A donor in a parabolic dot

The confinement has ω_x = 0.1, ω_y = 0.5 and ω_z = 1. In effective atomic units and without spin, H = ½p² + 0.005x² + 0.125y² + ½z² − 1/r. Enclose E, the lowest level with even parity under x → −x, odd parity under y → −y and even parity under z → −z, in the 3D continuum.

Bounds, including intermediate ones, are rounded outwards (lower ones down, upper ones up), and each ε up to which W ≥ 0 is proved is rounded down. Gaps and percentages come from the printed numbers.

Expanded, H = H₀ − 1/r with H₀ = ½p² + 0.005x² + 0.125y² + ½z². Its normal modes have Ω = 0.1 along x; Ω = 0.5 along y, with one quantum of 0.5 for the odd parity; Ω = 1 along z. So its spectrum in the sector starts at E₀ = 1.3.

Dropping the harmonic terms leaves the Coulomb level n = 2, so E ≥ −1/8. Giving 0.19p² to the attraction puts its level n = 2 at −0.125/0.38. Then H₀ − 0.19p² starts at 1.3·√0.62 ≥ 1.0236. Together, E ≥ 0.6946. From above, the trial function r e^(−λr) with nℓ, abs(m) = 2p, 1 has ⟨H⟩ = 0.5λ² − 0.5λ + 1.32/λ², and λ = 1.4 gives E ≤ 0.9535.

To prove E ≥ ε, show that H − ε has no negative eigenvalue. For a share t of the kinetic energy, write H − ε = [t(p² + λ²)/2 − 1/r] + W. The bracket is diagonal in the Sturmians, which are Coulomb functions with the common exponent λ and ⟨1/r⟩ = 1. Its entries are tλn − 1, with n = radial nodes + ℓ + 1, so only the first few are negative. If W ≥ 0, then W ≥ WP(PWP)⁻¹PW for any projector P (Aronszajn), and with P on a few Sturmians that leaves a finite matrix. For one function φ, with w = ⟨s, Wφ⟩ on each Sturmian s, the determinant changes sign, so that one negative eigenvalue is lifted, if ⟨φ, Wφ⟩ + Σw²/(tλn − 1) < 0. Sturmians left out of a table have w = 0.

Take t = 0.242, λ = 1.8 and ε = 0.739. Then H₀ − 0.121p² starts at 1.3·√0.758 ≥ 1.1318. That is at least ε + tλ²/2 = 1.13104, so W ≥ 0. For the single Sturmian φ with nℓ, abs(m) = 2p, 1,
  Wφ = [2.7288/r − 2.359 + 0.005x² + 0.125y² + ½z²]φ.
The table has each operator's element between s and φ at λ = 1. By scaling, w is their sum with the weights −2.359/1.8 ≈ −1.3106, 0.005/1.8³ ≈ 8.5734e-4, 0.125/1.8³ ≈ 0.021433 and 0.5/1.8³ ≈ 0.085734, plus 2.7288 for s = φ.
s (nℓ, abs(m)) | overlap | x² | y² | z² | w | tλn − 1 | w²/(tλn − 1)
2p, 1 | 2 | 3 | 9 | 3 | 0.5603 | −0.1288 | −2.437
3p, 1 | −1 | −9/2 | −27/2 | −9/2 | 0.6316 | 0.3068 | 1.300
4p, 1 | 0 | 9√10/10 | 27√10/10 | 9√10/10 | 0.4294 | 0.7424 | 0.2484
4f, 3 | 0 | 6 | −6 | 0 | −0.1235 | 0.7424 | 0.02054
4f, 1 | 0 | −2√15/5 | −6√15/5 | 8√15/5 | 0.4303 | 0.7424 | 0.2494
5p, 1 | 0 | −3√5/10 | −9√5/10 | −3√5/10 | −0.1012 | 1.178 | 0.008694
5f, 3 | 0 | −3√2/2 | 3√2/2 | 0 | 0.04365 | 1.178 | 0.0016
5f, 1 | 0 | √30/10 | 3√30/10 | −2√30/5 | −0.1521 | 1.178 | 0.01964
The last column and ⟨φ, Wφ⟩ = 0.5603 add up to −0.028 < 0. That lifts the bracket's only negative entry, so E ≥ 0.739.

Now P takes all Sturmians with n ≤ N. The upper bound is Rayleigh–Ritz's in the same shells, with its own λ, and both are checked in interval arithmetic.
N | functions | λ | t | lower | upper | gap/binding | seconds, given λ
2 | 1 | 1.7 | 0.26 | 0.742 | 0.96 | 0.41 | 0.01
3 | 2 | 2.3 | 0.166 | 0.746 | 0.89 | 0.27 | 0.01
4 | 5 | 1.8 | 0.232 | 0.760 | 0.799 | 0.074 | 0.02
6 | 14 | 2 | 0.1977 | 0.7687 | 0.7760 | 0.014 | 0.02
8 | 30 | 2.5 | 0.139 | 0.77103 | 0.77255 | 0.0029 | 0.02
11 | 70 | 3 | 0.1022 | 0.771800 | 0.771942 | 2.7e-4 | 0.07
15 | 168 | 2.5 | 0.139 | 0.7718666 | 0.7718712 | 8.7e-6 | 0.2
21 | 440 | 3 | 0.1022 | 0.771868668 | 0.771868730 | 1.2e-7 | 3
The binding energy obeys 0.528131270 ≤ E₀ − E ≤ 0.528131332, and relative gaps use its lower end. The earlier lower bounds fall short of the best upper one by 170% (free atom), 15% (shared kinetic energy) and 6.2% (one-function projection).

Keeping only the lowest angular momenta, at N = 11 and the same λ, with t searched afresh:
max ℓ | its weight in ψ at N = 21 (uncertified) | lower | upper
1 | 0.9214 | 0.744 | 0.865
3 | 0.0713 | 0.7664 | 0.785
5 | 0.0065 | 0.7708 | 0.7739
7 | 7.1e-4 | 0.77166 | 0.77222

At N = 11 and λ = 3, a small t leaves more Sturmians with tλn < 1, and a large t makes W ≥ 0 fail sooner:
t | 1/(tλ) | W ≥ 0 is proved up to ε = | lower
0.01 | 33.3 | 1.2484 | none found
0.03 | 11.1 | 1.1453 | 0.731
0.06 | 5.56 | 0.9903 | 0.7708
0.1022 | 3.26 | 0.7718 | 0.771800
0.2 | 1.67 | 0.2627 | 0.262

The best Ritz function's moments (uncertified), with the first trial's in brackets, are ⟨1/r⟩ ≈ 0.601 (0.700), ⟨x²⟩ ≈ 1.55 (0.765), ⟨y²⟩ ≈ 2.39 (2.30) and ⟨z²⟩ ≈ 0.459 (0.765).

Other levels, bounded the same way:
sector | level | lower | upper | level − E ≥ | ≤
even in x, even in y, even in z | 1 | −0.16942 | −0.16940 | −0.94129 | −0.94126
even in x, even in y, odd in z | 1 | 1.19948 | 1.19949 | 0.42761 | 0.42763
odd in x, even in y, even in z | 1 | 0.50631 | 0.50633 | −0.26556 | −0.26553

The sector's lowest level of H + gz² is concave in g, and its slope is the mean ⟨z²⟩. So the chords between lower bounds at ±g and E ≤ 0.771868730 enclose that mean.
g | lower at g | lower at −g | mean ≥ | ≤
0.002 | 0.772785781 | 0.770949752 | 0.45852 | 0.45949
0.0001 | 0.771914561 | 0.771822634 | 0.4583 | 0.4610
0.00002 | 0.771877847 | 0.771859488 | 0.4558 | 0.4621